Frustrating spins 1 and 5/2 on a wheel of 6 with spokes to alternate sites

Sites 1, 3, 5, 7 have spin s = 1; sites 2, 4, 6 have spin s = 5/2. H = Σ J Sᵢ·Sⱼ over 9 bonds:
J = 2 on 1–2, 1–6, 2–3, 3–4, 4–5, 5–6
J = −1 on 3–7
J = x on 1–7, 5–7
As x rises from 0, bound the first point x* at which the ground state's total spin changes.

Bounds are rounded outwards (lower ones down, upper ones up), and the intercepts and slopes of the states' lines are rounded up. Percentages come from the printed bounds.

Write H = A + xB. For x ≤ 0, Lieb–Mattis applies to the sublattices {1,3,5,7} and {2,4,6}, of spins 4×1 = 4 and 3×5/2 = 15/2, so S = 7/2. Let E be the lowest energy with S = 7/2, and F that of the other 11 sectors. Certified diagonalization (0.1 s) gives, at x = 0:
S | multiplets | energy ≥ | slope ⟨B⟩ ≤
1/2 | 144 | −26.920 | 1.691
3/2 | 261 | −30.029 | 1.782
5/2 | 330 | −33.266 | 1.861
7/2 | 342 | −36.542 | 1.910
9/2 | 306 | −35.851 | 0.450
11/2 | 241 | −34.918 | −1.402
13/2 | 168 | −27.666 | −0.682
The 5 sectors left out have energy ≥ −18.950.

Split B into solvable pieces, with S(…) summing spins:
  S₇·S(1,5) ≥ −1×(2 + 1) = −3
So B ≥ −3. By Weyl, F ≥ −35.851 − 3x while E's state at x = 0 gives E ≤ −36.541 + 1.91x, so x* ≥ 0.69/4.91 ≥ 0.140.

E and F are concave, so they lie above their chords and below their states' lines ⟨A⟩ + x⟨B⟩. The spin holds while one of E's lines is under F's chords, and has changed once one of F's lines is under E's chords. A coarse scan first finds the spin changed at x = 0.5, so start there.
x = 0.5: E ≥ −35.594 with line −36.532 + 1.878x, and F ≥ −35.71 (S = 11/2) with line −34.836 − 1.746x.
  −36.532 + 1.878x minus F's chord is −0.681 at 0 and 0.117 at 0.5, so x* ≥ 0.5×0.681/0.798 ≥ 0.426.
  −34.836 − 1.746x minus E's chord is 1.706 at 0 and −0.115 at 0.5, so x* ≤ 0.5×1.706/1.821 ≤ 0.469.
x = 0.45: E ≥ −35.688 with line −36.534 + 1.882x, and F ≥ −35.711 (S = 9/2) with line −35.788 + 0.173x.
  −36.534 + 1.882x minus F's chord is −0.683 at 0 and 0.0239 at 0.45, so x* ≥ 0.45×0.683/0.7069 ≥ 0.4347.
  −35.788 + 0.173x minus E's chord is 0.754 at 0 and −0.02215 at 0.45, so x* ≤ 0.45×0.754/0.77615 ≤ 0.4372.
x = 0.436: E ≥ −35.7138 with line −36.5348 + 1.8831x, and F ≥ −35.7128 (S = 9/2) with line −35.7918 + 0.1815x.
  [0, 0.436] is safe: at worst, at 0.436, −35.7137 < −35.7128.
  −36.5348 + 1.8831x minus F's chord is −0.0009684 at 0.436 and 0.023595 at 0.45, so x* ≥ 0.436 + 0.014×0.0009684/0.0245634 ≥ 0.4365.
  −35.7918 + 0.1815x minus E's chord is 0.001134 at 0.436 and −0.022125 at 0.45, so x* ≤ 0.436 + 0.014×0.001134/0.023259 ≤ 0.4367.

So 0.4365 ≤ x* ≤ 0.4367. The width is 0.046% of the lower end, and Weyl's bound reached 32% of that end. To first order in x, S = 9/2 would cross at (−35.851 + 36.542)/(1.91 − 0.45) ≈ 0.473. Classical spins start to cant near 0.417. Further diagonalization finds a ground state with S = 9/2 at x = 0.438; S = 11/2 at x = 0.5, 1, 1.5, 2, 3, 5 and 10.